A sum of squares for spinless fermions on a hexagon

The c are fermion operators, and n = c†c. There are N particles. Enclose the lowest eigenvalue E₀ of
  (a) H = 2n₁n₂ + 2n₁n₆ + 2n₂n₃ + 2n₃n₄ + 2n₄n₅ + 2n₅n₆ − (c†₁c₂ + c†₁c₆ + c†₂c₃ + c†₃c₄ + c†₄c₅ + c†₅c₆ + h.c.); N = 4
  (b) H = 2n₁n₂ + 2n₁n₆ + 2n₂n₃ + 2n₃n₄ + 2n₄n₅ + 2n₅n₆ − (c†₁c₂ + c†₁c₆ + c†₂c₃ + c†₃c₄ + c†₄c₅ + c†₅c₆ + h.c.); N = 2

Bounds are rounded outwards (lower ones down, upper ones up). Unless stated otherwise, percentages come from the rounded numbers as printed.

(a) The aim is to write the energy as a constant plus squares A†A, whose means cannot be negative. H is unchanged by complex conjugation and the site permutations (1 2 3 4 5 6) and (1 3)(4 6). Average the ground state over the group that these generate, and write ≃ between operators that then have equal means. Then H ≃ −12c†₁c₂ + 12n₁n₂. Take
  A₁ = 2c₁ − 2c₂ + 2c₃ − c₄ + 2c₅ − 2c₆
    A₁†A₁ = 4n₁ + 4n₂ + 4n₃ + n₄ + 4n₅ + 4n₆ − (4c†₁c₂ − 4c†₁c₃ + 2c†₁c₄ − 4c†₁c₅ + 4c†₁c₆ + 4c†₂c₃ − 2c†₂c₄ + 4c†₂c₅ − 4c†₂c₆ + 2c†₃c₄ − 4c†₃c₅ + 4c†₃c₆ + 2c†₄c₅ − 2c†₄c₆ + 4c†₅c₆ + h.c.) ≃ 21n₁ − 40c†₁c₂ + 40c†₁c₃ − 20c†₁c₄
  A₂ = 6c†₁ + 8c†₂ + 6c†₃ + c†₄ − 2c†₅
    A₂†A₂ = 141 − 36n₁ − 64n₂ − 36n₃ − n₄ − 4n₅ − (48c†₁c₂ + 36c†₁c₃ + 6c†₁c₄ − 12c†₁c₅ + 48c†₂c₃ + 8c†₂c₄ − 16c†₂c₅ + 6c†₃c₄ − 12c†₃c₅ − 2c†₄c₅ + h.c.) ≃ 141 − 141n₁ − 200c†₁c₂ − 40c†₁c₃ + 20c†₁c₄
  A₃ = c†₅c†₆ (a Q condition, as squares of pairs c†c† are called)
    A₃†A₃ = 1 − n₅ − n₆ + n₅n₆ ≃ 1 − 2n₁ + n₁n₂
  (Σn − 4) ≃ −4 + 6n₁, whose mean is 0
Let W = A₁†A₁ + A₂†A₂ + 240A₃†A₃ + 100(Σn − 4), and compare it with the energy term by term:
operator | coefficient in W | in 20H
c†₁c₂ | −40 − 200 = −240 | −240
n₁n₂ | 240 | 240
n₁ | 21 − 141 + 240·(−2) + 100·6 = 0 | 0
c†₁c₃ | 40 − 40 = 0 | 0
c†₁c₄ | −20 + 20 = 0 | 0
1 | 141 + 240 + 100·(−4) = −19 | 0
So 20H ≃ W + 19. As ⟨W⟩ ≥ 0, E₀ ≥ 0.95.

For an upper bound, fill the orthogonal orbitals (0, 1, 0, 0, 1, 0), (1, 0, 0, 0, 0, 1), (0, 0, 1, 1, 0, 0) and (−1, −3, −1, 1, 3, 1). Then γᵢⱼ = ⟨c†ᵢcⱼ⟩ is the sum of vᵢvⱼ/|v|² over the orbitals v, so γ₁₁ = γ₃₃ = γ₄₄ = γ₆₆ = 6/11, γ₂₂ = γ₅₅ = 10/11, γ₁₂ = γ₂₃ = γ₄₅ = γ₅₆ = 3/22, γ₁₆ = γ₃₄ = 5/11. By Wick's theorem, ⟨nᵢnⱼ⟩ = γᵢᵢγⱼⱼ − γᵢⱼ², so ⟨n₁n₂⟩ = ⟨n₂n₃⟩ = ⟨n₄n₅⟩ = ⟨n₅n₆⟩ = 21/44, ⟨n₁n₆⟩ = ⟨n₃n₄⟩ = 1/11. This gives −8·(3/22) − 4·(5/11) = −32/11 from the hopping and 8·(21/44) + 4·(1/11) = 46/11 from the interaction. So ⟨H⟩ = 14/11 ≤ 1.2728.

Hence 0.95 ≤ E₀ ≤ 1.2728, a gap of 11% of the energy that the trial state gains by hopping (2.909). Numerically (uncertified) E₀ ≈ 1.2169, so the lower bound has 83% of the slack. Of the unrounded lower bound's slack in the ground state, in shares rounded to add up, the squares in turn hold 22%, 27%, 51%.

(b) Average as before. Then H ≃ −12c†₁c₂ + 12n₁n₂. Take
  A₁ = 6c₁ − 2c₃ − c₄ + 6c₅ − 8c₆
    A₁†A₁ = 36n₁ + 4n₃ + n₄ + 36n₅ + 64n₆ − (12c†₁c₃ + 6c†₁c₄ − 36c†₁c₅ + 48c†₁c₆ − 2c†₃c₄ + 12c†₃c₅ − 16c†₃c₆ + 6c†₄c₅ − 8c†₄c₆ + 48c†₅c₆ + h.c.) ≃ 141n₁ − 200c†₁c₂ + 40c†₁c₃ + 20c†₁c₄
  A₂ = 2c†₁ + 2c†₂ + 2c†₃ + c†₄ + 2c†₅ + 2c†₆
    A₂†A₂ = 21 − 4n₁ − 4n₂ − 4n₃ − n₄ − 4n₅ − 4n₆ − (4c†₁c₂ + 4c†₁c₃ + 2c†₁c₄ + 4c†₁c₅ + 4c†₁c₆ + 4c†₂c₃ + 2c†₂c₄ + 4c†₂c₅ + 4c†₂c₆ + 2c†₃c₄ + 4c†₃c₅ + 4c†₃c₆ + 2c†₄c₅ + 2c†₄c₆ + 4c†₅c₆ + h.c.) ≃ 21 − 21n₁ − 40c†₁c₂ − 40c†₁c₃ − 20c†₁c₄
  (Σn − 2) ≃ −2 + 6n₁, whose mean is 0
Let W = A₁†A₁ + A₂†A₂ − 20(Σn − 2):
operator | in W | in 20H
c†₁c₂ | −200 − 40 = −240 | −240
n₁n₂ | 0 | 240
n₁ | 141 − 21 − 20·6 = 0 | 0
c†₁c₃ | 40 − 40 = 0 | 0
c†₁c₄ | 20 − 20 = 0 | 0
1 | 21 − 20·(−2) = 61 | 0
So 20H ≃ W − 61 + 240n₁n₂. As ⟨W⟩ ≥ 0 and products of n's have means in [0, 1] and the other terms in [−½, ½], E₀ ≥ −3.05.

For an upper bound, fill the orthogonal orbitals (3, 3, 2, 3, 3, 2) and (−1, −1, 0, 1, 1, 0). Then γ₁₁ = γ₂₂ = γ₄₄ = γ₅₅ = γ₁₂ = γ₄₅ = 5/11, γ₃₃ = γ₆₆ = 1/11, γ₁₆ = γ₂₃ = γ₃₄ = γ₅₆ = 3/22. By Wick's theorem, ⟨n₁n₂⟩ = ⟨n₄n₅⟩ = 0, ⟨n₁n₆⟩ = ⟨n₂n₃⟩ = ⟨n₃n₄⟩ = ⟨n₅n₆⟩ = 1/44. This gives −4·(5/11) − 8·(3/22) = −32/11 from the hopping and 8·(1/44) = 2/11 from the interaction. So ⟨H⟩ = −30/11 ≤ −2.7272.

Hence −3.05 ≤ E₀ ≤ −2.7272, a gap of 11% of the energy that the trial state gains by hopping (2.909). Numerically E₀ ≈ −2.7831, so the lower bound has 83% of the slack. The squares hold 27%, 22%, and the leftover terms 51%.